Three polarized electrons on a sphere around a monopole

Three polarized electrons move on a continuous sphere of radius R = 3 bohr, pierced evenly by nine flux quanta (all Landau levels, no Zeeman term). In units of R and ħ²/mR², and with kinetic momenta π, H = Σ½πᵢ² + ΣV over three pairs, with V = 3/r along the chord r. E is the lowest level with L = 11/2.

Bounds are rounded outwards (lower ones down, upper ones up). Gaps come from the printed numbers.

Shells l = 9/2, 11/2, 13/2, 15/2, … have energies 2.25, 7.75, 14.25, 21.75, … This symmetry first occurs in the configuration (9/2)³, and has 1, 5, 5, 4, 2, 10, 4, … multiplets at kinetic energies 6.75, 12.25, 17.75, 18.75, 23.25, 24.25, 26.25, … So r ≤ 2 gives E ≥ 6.75 + 3 × 1.5 = 11.25.

In Legendre polynomials 1/r = ΣPₖ and r = 4/3 − (4/5)P₁ − (4/21)P₂ − (4/45)P₃ − (4/77)P₄ − … By exchange symmetry and angular momentum J, that state and the first of some other symmetries have these numbers of pairs.
pair | J | ⟨1/r⟩ = ⟨P₀⟩ + ⟨P₁⟩ + … | ⟨r⟩ | L = 11/2 | L = 13/2 | L = 7/2 | L = 15/2
(9/2)², antisymmetric | 2 | 1 − 87/121 + 43/121 − 161/1573 + 3/1573 + … = 1932/3553 | 1.8495 | 17/33 | 10/11 | 52/33 | 0
(9/2)², antisymmetric | 4 | 1 − 59/121 + 1/121 + 2429/20449 − 1051/20449 + … ≈ 0.59232 | 1.7138 | 170/143 | 27/143 | 60/143 | 57/143
(9/2)², antisymmetric | 6 | 1 − 15/121 − 32/121 + 1120/20449 + 984/20449 + … ≈ 0.70436 | 1.4758 | 56/165 | 17/22 | 1/165 | 21/11
(9/2)², antisymmetric | 8 | 1 + 45/121 − 12/121 − 2940/20449 − 1116/20449 + … ≈ 1.0634 | 1.0707 | 684/715 | 323/286 | 714/715 | 9/13
For L = 11/2, first order is 6.75 + 3 × (0.2801 + 0.7042 + 0.2391 + 1.0173), so E ≤ 13.473. Bazley's V ≥ Π(ΠV⁻¹Π)⁻¹Π, with Π projecting on this configuration, puts 1/⟨r⟩ for ⟨1/r⟩, giving 6.75 + 3 × (0.2785 + 0.6937 + 0.2300 + 0.8935) ≈ 13.037, but the untouched levels start at 12.25, so only that much is proved.

Projecting V + c on all products under a kinetic cut leaves the others above cut − 3c. For example 1/(V + 14.3) ≈ 0.0589 − 0.00769P₁ − 0.00585P₂ − 0.00465P₃ − … Against Rayleigh–Ritz there, relative to the Coulomb shift 6.53:
cut | multiplets | c | lower | upper | gap | time
17.75 | 6 | 1.4 | 13.229 | 13.316 | 1.3% | 40 ms
24.25 | 17 | 3.6 | 13.264 | 13.292 | 0.43% | 60 ms
30.75 | 36 | 5.8 | 13.272 | 13.286 | 0.21% | 0.24 s
40.25 | 74 | 8.9 | 13.2773 | 13.2827 | 0.083% | 0.56 s
56.25 | 161 | 14.3 | 13.2792 | 13.2818 | 0.040% | 2.0 s
At the last cut c = 0 would give 13.2757. Altogether 13.2792 ≤ E ≤ 13.2818. In the trial state's main configurations, the projected (and trial) state has weight 0.974 (0.974) in (9/2)³, 0.023 (0.024) in (9/2)²(11/2) and 0.002 (0.002) in (9/2)(11/2)², and its pairs average P₁ ≈ −0.247 (−0.247), P₂ ≈ −0.027 (−0.027) and P₃ ≈ −0.007 (−0.007).

The same method encloses those other symmetries' lowest levels.
symmetry | first in | first order | lowest level | against E
L = 13/2 | (9/2)³ | 6.75 + 3 × (0.4943 + 0.1118 + 0.5443 + 1.2010) ≈ 13.804 | [13.5918, 13.5970] | 0.3100 to 0.3178 above
L = 7/2 | (9/2)³ | 6.75 + 3 × (0.8568 + 0.2485 + 0.0043 + 1.0619) ≈ 13.265 | [13.0790, 13.0840] | 0.1952 to 0.2028 below
L = 15/2 | (9/2)³ | 6.75 + 3 × (0.2361 + 1.3447 + 0.7362) ≈ 13.701 | [13.4966, 13.4991] | 0.2148 to 0.2199 above